The vertical singlet–triplet gap of PH₂⁺, by partitioning

PH₂⁺ lies in the yz plane, with z pointing from P along the bisector of its two equal bonds. It has P–H = 1.44 Å and ∠HPH = 92°. Ĥ is the Coulomb Hamiltonian of 6 electrons (10 more are frozen) in 6 orbitals: 4a₁² 2b₂² 5a₁² of Hartree–Fock (RHF) in cc-pVDZ, and the 3 virtual combinations closest to the STO-3G space. Its rounded integrals define a finite-basis problem, not the continuum one. Energies are in mEh, with totals counted from E(RHF) = −341.529 Eh. The Fock levels are 4a₁ −1135 (71% on P), 2b₂ −821 (53% on H), 5a₁ −727 (82% on P), 2b₁ −247 (100% on P), 3b₂ 70 (53% on P) and 6a₁ 160 (53% on H). Percentages are uncertified weights of orbitals on sets of like atoms and, below, of vectors in excitations i → a of the RHF determinant (only the largest are listed). The active orbitals are then relaxed to minimize the mean energy of the two states below (CASSCF), and keep their names.

Bound G = E(triplet) − E(singlet) between the lowest states of each spin in these orbitals (labels in C₂v), from growing sets of perturbatively selected configurations. Bounds are rounded outwards. Widths are taken from the printed bounds; other table entries, intermediate steps and diagnostics use unrounded values.

As an exception, the bounds on G come from the printed bounds on the two energies. The Ritz bound U is rounded up.

Each set starts from the heaviest configuration in its spin's lowest state, as found by an untimed diagonalization. The kept configurations give a Ritz bound U, with residual r. Replacing Ĥ's block among the others by anything smaller gives a lower bound, as a small Schur complement. Two choices are a flat floor q, and a scaled diagonal U + κ(D − U), with D each configuration's mean energy. The best q and κ are found from that whole block, and proved by Cholesky factorizations. For small r, the scaled bound is usually about U − e₂/κ, where e₂ = Σr²/(D − U) is the second-order correction.

The singlet (56 ¹A₁ states) starts from RHF's occupations. Its largest second-order terms are 7.91 (5a₁² → 2b₁²), 7.37 (2b₂² → 3b₂²) and 7.23 (2b₂ 5a₁ → 3b₂ 6a₁). With a residual norm of 237.28 and q = 187, the flat bound is 94.41 − √(92.59² + 237.28²) ≈ −160.3.
kept | ms | U | ‖r‖ | q | flat bound | e₂ | κ | scaled bound | state that limits κ
1 | 6 | 1.9 | 237 | 187 | −160.3 | 50.5 | 0.49 | −83.6 | 61% 5a₁² → 2b₁²
2 | 5 | −5.8 | 227 | 432 | −103.1 | 39.6 | 0.56 | −71.1 | 34% 2b₂² → 2b₁²
6 | 5 | −24.2 | 186 | 456 | −89.2 | 23.5 | 0.60 | −62.7 | 34% 2b₂² → 2b₁²
10 | 6 | −36.4 | 142 | 478 | −76.1 | 12.2 | 0.63 | −56.2 | 28% 2b₂² → 2b₁²
16 | 7 | −46.6 | 60.6 | 480 | −54.9 | 1.84 | 0.63 | −49.8 | 28% 2b₂² → 2b₁²
25 | 8 | −47.7 | 43.5 | 624 | −50.8 | 0.869 | 0.74 | −49.0 | 29% 2b₂ 5a₁² → 2b₁² 3b₂
With 16 kept, the scaled bound is 1.2 under the uncertified −48.629, and the flat one 6.3. Plain U − e₂ is no bound: with 2 kept it gives −45.4, above that −48.629.

The triplet (51 ³B₁ states) starts from 5a₁ → 2b₁. Its largest second-order terms are 7.38 (2b₂² 5a₁ → 2b₁ 3b₂²), 6.08 (4a₁ 2b₂ → 2b₁ 3b₂) and 4.99 (4a₁ 2b₂ 5a₁ → 2b₁ 3b₂ 6a₁). With a residual norm of 217.73 and q = 325, the flat bound is 178.35 − √(146.65² + 217.73²) ≈ −84.2.
kept | ms | U | ‖r‖ | q | flat bound | e₂ | κ | scaled bound | state that limits κ
1 | 5 | 31.7 | 218 | 325 | −84.2 | 41.2 | 0.51 | −39.1 | 41% 4a₁ → 2b₁
2 | 5 | 27.0 | 213 | 469 | −58.9 | 35.0 | 0.60 | −27.6 | 37% 2b₂ 5a₁ → 2b₁ 3b₂
6 | 5 | 14.8 | 180 | 477 | −48.1 | 23.1 | 0.64 | −20.2 | 33% 5a₁² → 2b₁ 6a₁
15 | 5 | 8.7 | 161 | 491 | −44.2 | 18.9 | 0.66 | −20.3 | 38% 2b₂ 5a₁ → 2b₁ 3b₂
18 | 6 | 5.0 | 148 | 493 | −40.9 | 15.3 | 0.67 | −18.6 | 43% 2b₂ 5a₁ → 2b₁ 3b₂
23 | 6 | −3.4 | 109 | 520 | −28.0 | 6.94 | 0.73 | −13.4 | 39% 2b₂ 5a₁ → 2b₁ 3b₂
With 18 kept, the scaled bound is 7.8 under the uncertified −10.805, and the flat one 30. Plain U − e₂ is no bound: with 1 kept it gives −9.5, above that −10.805. Ignoring the signs outside the kept 18, as Gershgorin's discs do, would cut κ from 0.67 to 0.45.

Factorizations show that no other symmetry of either spin in this space falls below its bound. Row by row, with the better lower bound, G lies in [−41.0, 115.3], [−21.8, 98.1], [4.0, 77.5], [16.1, 64.9], [28.0, 54.8] and [34.3, 45.6]. The last is [0.93, 1.25] eV, with a width of 30% of the uncertified |G| = 37.82 mEh. In this space the singlet is lower, as row 3 is the first to show.

Varying ∠HPH, with new orbitals and about 45% kept:
∠HPH | singlet | energy | triplet | energy | G
92° | ¹A₁, 94% RHF's occupations | [−49.0, −47.7] | ³B₁, 96% 5a₁ → 2b₁ | [−13.4, −3.4] | [34.3, 45.6]
110° | ¹A₁, 94% RHF's occupations | [−42.5, −41.3] | ³B₁, 96% 5a₁ → 2b₁ | [−28.4, −18.4] | [12.9, 24.1]
130° | ¹A₁, 92% RHF's occupations | [−18.1, −16.7] | ³B₁, 96% 5a₁ → 2b₁ | [−30.2, −19.1] | [−13.5, −1.0]
150° | ¹A₁, 86% RHF's occupations | [19.1, 20.6] | ³B₁, 96% 5a₁ → 2b₁ | [−17.8, −13.5] | [−38.4, −32.6]
170° | ¹A₁, 64% RHF's occupations | [56.42, 57.23] | ³B₁, 94% 5a₁ → 2b₁ | [−4.6, −2.0] | [−61.83, −58.42]

So G falls at each step from 92° to 170°, and it has opposite signs at 110° and 130°.